Sobolev-type inequalities for a cubic-plus-quartic potential on the line

(a) A particle on the line has H = −d²/dx² + V with V = 4x⁴ + 4|x|³ (ħ²/2m = 1). E₀ is its lowest energy. Bound E₀ from below by integrals over the classically allowed region.
(b) E₀ is its lowest energy among odd states. The rest is as in (a).

Bounds are rounded outwards (lower ones down, upper ones up), and integrals are rounded up. Gaps and percentages come from the rounded numbers as printed.

(a) The ground state has no node, so work among even states. By symmetry all formulas are written for x > 0.

On the line, a well −v binds with energy at most κ², where κ^(2p − 1) = Cₚ∫vᵖ, C₁ = 1/2, C₂ = 3/16 and C₃ = 5/36 (Keller's sharp form of Sobolev's inequality). V increases, so with μ = V(R) it is at least μ − v, where v = μ − V on |x| < R and 0 elsewhere.

With x = Rs, μ − V = a(1 − s⁴) + b(1 − s³), where a = 4R⁴ and b = 4R³. With Iₚ = ∫vᵖ over (0, R), E₀ ≥ μ − (2CₚIₚ)^(2/(2p − 1)).

I₁ = R(4a/5 + 3b/4) = 16R⁵/5 + 3R⁴. At R = 0.6, with each term rounded up, that is at most 0.2489 + 0.3888 = 0.6377, so E₀ ≥ 4·0.6⁴ + 4·0.6³ − (0.6377)² > 0.975.

I₂ = R(32a²/45 + 27ab/20 + 9b²/14) = 512R⁹/45 + 108R⁸/5 + 72R⁷/7. At R = 0.9, with each term rounded up, that is at most 4.41 + 9.3 + 4.92 = 18.63, so E₀ ≥ 4·0.9⁴ + 4·0.9³ − ((3/8)·18.63)^(2/3) > 1.885.

I₃ = R(128a³/195 + 113a²b/60 + 2781ab²/1540 + 81b³/140) = 8192R¹³/195 + 1808R¹²/15 + 44496R¹¹/385 + 1296R¹⁰/35. At R = 1, with each term rounded up, that is at most 42.1 + 120.6 + 115.6 + 37.1 = 315.4, so E₀ ≥ 4 + 4 − ((5/18)·315.4)^(2/5) > 2.015.

Upper bound. The mean energy of any trial state is at least E₀. The state ψ = e^(−a²x²/2) has ⟨xⁿ⁺²⟩/⟨xⁿ⟩ = (n + 1)/(2a²) and ⟨x⟩ = 1/(√π·a), and kinetic energy a²/2. So ⟨H⟩ = a²/2 + 3/a⁴ + 4/(√π·a³), which has a minimum near a = 1.69, and a = 5/3 gives E₀ ≤ 25/18 + 243/625 + 108/(125√π) < 2.266.

So 2.015 ≤ E₀ ≤ 2.266, a gap of 11% of the zero-point energy. Numerically (uncertified) E₀ ≈ 2.2372. On the same scale the lower bounds 0.975, 1.885 and 2.015 miss it by 56%, 16% and 9.9%, and the upper by 1.3%.

(b) Writing ψ = xf(|x|) makes f a radial function in 3 dimensions, with ∇²f = f″ + 2f′/x and weight x². Below, x stands for |x|.

In the variable ln x, H ≥ μ says that the well x²(μ − V) binds with κ ≤ 1/2. V increases, so for μ = V(R) it is enough that Cₚ∫x^(2p − 1)(μ − V)ᵖ dx over (0, R) is at most (1/2)^(2p − 1).

With x = Rs, μ − V = a(1 − s⁴) + b(1 − s³), where a = 4R⁴ and b = 4R³. Let Iₚ = ∫x^(2p − 1)(μ − V)ᵖ over (0, R).

I₁ = R²(a/3 + 3b/10) = 4R⁶/3 + 6R⁵/5. At R = 0.84, with each term rounded up, that is at most 0.4684 + 0.5019 = 0.9703, within the allowed 1, so E₀ ≥ 4·0.84⁴ + 4·0.84³ > 4.36.

I₂ = R⁴(a²/12 + 45ab/308 + 9b²/140) = 4R¹²/3 + 180R¹¹/77 + 36R¹⁰/35. At R = 0.83, with each term rounded up, that is at most 0.1426 + 0.3011 + 0.1596 = 0.6033, within the allowed 2/3, so E₀ ≥ 4·0.83⁴ + 4·0.83³ > 4.18.

I₃ = R⁶(8a³/315 + 1532a²b/23205 + 179ab²/3120 + b³/60) = 512R¹⁸/315 + 98048R¹⁷/23205 + 716R¹⁶/195 + 16R¹⁵/15. At R = 0.79, with each term rounded up, that is at most 0.0234 + 0.0769 + 0.0846 + 0.0311 = 0.216, within the allowed 9/40, so E₀ ≥ 4·0.79⁴ + 4·0.79³ > 3.53.

Upper bound. The state f = e^(−a²x²/2) has ⟨xⁿ⁺²⟩/⟨xⁿ⟩ = (n + 3)/(2a²) and ⟨x⟩ = 2/(√π·a), and kinetic energy 3a²/2. So ⟨H⟩ = 3a²/2 + 15/a⁴ + 16/(√π·a³), which has a minimum near a = 1.82, and a = 9/5 gives E₀ ≤ 243/50 + 3125/2187 + 2000/(729√π) < 7.84.

So 4.36 ≤ E₀ ≤ 7.84, a gap of 45% of the height above the bottom of the well. Numerically (uncertified) E₀ ≈ 7.774. On the same scale the lower bounds 4.36, 4.18 and 3.53 miss it by 44%, 46% and 55%, and the upper by 0.85%.